Which of these steps are valid? Checking proposed lower bounds for the ²S energy of Sc¹⁴⁺

In Sc¹⁴⁺, N = 7 electrons move around a fixed nucleus of charge Z = 21. In atomic units their nonrelativistic Hamiltonian is H = Σ h_i + Σ 1/r_ij, with h = −½∇² − Z/r and the second sum over the 21 pairs. We bound E, the lowest energy with total spin S = 1/2, orbital angular momentum L = 0 and even parity, in the continuum and not just in a basis set. H conserves those and the z components of S and L, so we fix them all. States and levels of H always mean those of this sector. Working is shown rounded, but the final bounds have been verified in interval arithmetic from the exact integrals. Bounds on E are rounded outwards, and other bounds may be too. Some working uses unrounded values, so its last digits may not match, and a number printed as zero may only be small.

Shells and pairs
The levels of h are −Z²/2n², which is −220.5 for the K shell (1s) and −55.125 for the L shell (2s and 2p). Call everything orthogonal to them external, or X. There h ≥ −Z²/18 = −24.5. The lowest occupation of the shells is K²L⁵, with a one-electron energy of −(13/8)Z² = −716.625. Its only ²S term comes from the configuration 1s² 2s 2p⁴. Call it Φ. Here are the hydrogenic pair states, with the mean number of pairs that Φ has in each.
pair | number | ⟨r₁₂⟩ | ⟨1/r₁₂⟩
1s² ¹S | 1 | 0.1042 | 13.12
1s2s ¹S | 1/2 | 0.2938 | 4.868
1s2s ³S | 3/2 | 0.2982 | 3.947
1s2p ¹P° | 2 | 0.2433 | 5.457
1s2p ³P° | 6 | 0.2563 | 4.740
2s² ¹S | 0 | 0.4031 | 3.158
2s2p ¹P° | 1 | 0.3203 | 4.020
2s2p ³P° | 3 | 0.4241 | 2.789
2p² ¹S | 4/3 | 0.3253 | 4.553
2p² ³P | 3 | 0.3438 | 3.445
2p² ¹D | 5/3 | 0.3364 | 3.888
The pairs 2s² ¹S and 2p² ¹S have the same symmetry. The element between them is 0.08989 for r₁₂.

The upper bound
Summed over the pairs, the repulsion is 13.12 + (1/2)·4.868 + (3/2)·3.947 + 2·5.457 + 6·4.740 + 4.020 + 3·2.789 + (4/3)·4.553 + 3·3.445 + (5/3)·3.888 = 96.1, so the hydrogenic state has the energy −620.5. With Z − q in place of Z in its orbitals, it has −(13/8)(Z² − q²) + 4.577(Z − q). That is least at q = 1.41, and gives E ≤ −623.7. Hydrogenic orbitals with the separate charges 20.6 for 1s, 19.2 for 2s and 17.9 for 2p, made orthogonal in order of n, give E ≤ −625.9.

A valid lower bound to start from
Bazley's inequality says that 1/r₁₂ ≥ Π(Π r₁₂ Π)⁻¹Π for any projector Π on pair states. For each pair we may choose Π according to where the other electrons are, since that commutes with everything that acts on the pair. Take Π to project on the KK, KL or LL pair states, whichever makes the number of K electrons 2. The resulting Hamiltonian conserves the occupation of the shells. With two K electrons, each pair within the K and L shells keeps a repulsion of 1/⟨r₁₂⟩. The exception is 2s² ¹S with 2p² ¹S, whose 2 × 2 matrix has to be inverted. That gives them 2.644 and 3.276, with −0.7305 between them. All other pairs keep nothing.

Φ keeps a repulsion of 9.600 + (1/2)·3.403 + (3/2)·3.354 + 2·4.111 + 6·3.902 + 3.122 + 3·2.358 + (4/3)·3.276 + 3·2.909 + (5/3)·2.973 = 76.2, which gives an energy of −640.4. Each other occupation that occurs in the sector has a floor under its energy.
occupation | one-electron energy ≥ | lowest term | repulsion kept | floor
K²L⁴X | −686.0 | 1s² 2s² 2p² with 1s² 2p⁴ ³P | 54.6 | −631.4
K²L³X² | −655.4 | 1s² 2s² 2p with 1s² 2p³ ²P° | 38.6 | −616.8
Of the remaining occupations that symmetry doesn't rule out, K²L²X³ has the lowest floor, −599.2.
So −640.5 ≤ E ≤ −625.9. Here, as exercises, are some proposals for other steps that a proof might take. We set them knowing the answers, and any of them may be wrong on purpose. An operator inequality has to hold in every state, so one test function can refute it, but only an argument can confirm it.

Proposal 1
Keep part of the repulsion in all the other pair states too. With ψ = 1s2p ³P°, V = 1/r₁₂ and Q = 1 − |ψ⟩⟨ψ|, use V ≥ 3.64|ψ⟩⟨ψ| + 0.2QVQ.
Check: Bazley's loss Δ = 4.740 − 1/0.2563 = 0.838 is a Schur complement: it is what the coupling QVψ costs when all of QVQ is there to resist it. With only 0.8 of QVQ left, the cost is Δ/0.8 = 1.05, and it is reached by f = [1 + c(r₁₂ − ⟨r₁₂⟩)]ψ with c = 1/(0.8⟨r₁₂⟩) = 4.88. So ψ can keep up to 3.693, and the step is valid.

Proposal 2
Use the screened 2p orbitals of charge 17.9, with projector p, in place of the hydrogenic ones. For l = 1, bound the one-electron operator by h ≥ −56.46p − 40(1 − p).
Check: In the screened orbital itself ⟨h⟩ = −53.92, so no harm shows there. But h couples it to other orbitals. Its squared overlap with the true 2p is [4·17.9·21/38.9²]⁵ = 0.9686. In the true orbital the left side is −55.12, and the right side is −56.46·0.9686 − 40·0.0314 = −55.94. To find a valid coefficient, note that h + 40 has one negative level with l = 1, and that the next level of h is −24.50. So the mean of its inverse in the screened orbital is at most G = −0.9686/15.12 + 0.0314/15.50 = −0.06202. Since that is negative, h + 40 ≥ p/G. Any coefficient of p up to −40 + 1/G = −56.13 is therefore valid, and so is the step.

Proposal 3
Turn a pair term into a one-electron term. If there are n 2p electrons, the number of pairs among them is at least 4n − 9.
Check: There are n(n − 1)/2 pairs. In Φ that is 6, against 7. Completing the square for any real n would need the constant 4.5²/2 = 10.125. But n is a whole number, and 4n − n(n − 1)/2 is then at most 10, which it reaches at n = 4. So the step is false.

Proposal 4
Sharpen Bazley's inequality for the KL and LL pairs of Φ, by letting a pair that leaves its shells attract with strength κ = 1.1. Those pairs now lose Δ = 16.4 of their repulsion, and the parts of ψ/r₁₂ that leave their shells have a total squared norm of σ² = 164. The Schur complement cuts the loss to 1/(1/Δ + κ/σ²) = 14.8. Since −631.4 − κ is still high enough, E ≥ −638.8.
Check: The inequality for each pair is right. But a state pays κ once for every pair whose removal leaves the same shells as removing one of those pairs from K²L⁵. The lowest floor after paying is that of K²L⁴X, which has six such pairs, and falls to −631.4 − 6·1.1 = −638.0. That is still above the claim, so the result is valid, though its reason was incomplete.

Proposal 5
Let the pair state ψ = 1s2p ¹P° keep more, at the price of an attraction in every other pair state: 1/r₁₂ ≥ 4.24|ψ⟩⟨ψ| − κ(1 − |ψ⟩⟨ψ|), with κ = 4.
Check: This gives up 5.457 − 4.24 = 1.22 in ψ. Test it on f = [1 + c(r₁₂ − ⟨r₁₂⟩)]ψ, which keeps the electrons further apart and has ⟨ψ|f⟩ = 1. With u = ⟨r₁₂⟩⟨1/r₁₂⟩ − 1 = 0.327, its repulsion is ⟨1/r₁₂⟩ − 2cu + c²u⟨r₁₂⟩, and its weight outside ψ is c² times the variance of r₁₂, which is 0.0131. At the worst c, 2.48, we find that ψ must give up at least 0.327²/(0.327·0.243 + 4·0.0131) = 0.811. The step passes that test, but a test is no proof. For a sufficient condition, the Schur complement shows that it is enough to give up 1/(1/Δ + κ/σ²), where Δ = ⟨1/r₁₂⟩ − 1/⟨r₁₂⟩ = 1.35 and σ² = 19.5 is the variance of 1/r₁₂. That comes to 1.05, so the step is valid.

Proposal 6
Bound the repulsion from above by the kinetic energy, so as to control a term of the wrong sign. For singlet pairs such as 2s2p ¹P°, use 1/r₁₂ ≤ 0.076(−½∇₁² − ½∇₂²) + 3.6.
Check: In that state the two sides are 4.02 and 12.0. The pair's kinetic energy is that of its centre of mass, which can be as small as we like, plus −∇² in the relative position. A singlet's relative motion has even angular momentum, at least l = 0. So we need the lowest such level of the hydrogenic operator −0.076∇² − 1/r, which is −1/(4·0.076) = −3.29, to be at least −3.6. The step is valid.

Proposal 7
Suppose that an outer electron feels the screening potential 6/(r + 0.11). Make its levels exactly solvable, with 6/(r + 0.11) ≥ 3.6/r − 0.14/r².
Check: Multiplied by r²(r + 0.11), this says that 2.40r² − 0.256r + 0.0154 ≥ 0. That needs 0.256 to be at most 2√(2.40·0.0154) = 0.384. So the step is valid. The last term lowers (l + ½)² by 0.28, to 1.97 for l = 1. So the 2p level is at least −(21 − 3.6)²/2(0.5 + √1.97)², or −41.8. But for l = 0, the lowered (l + ½)² goes below zero, so s electrons would fall to the centre, and the step is of no use for them.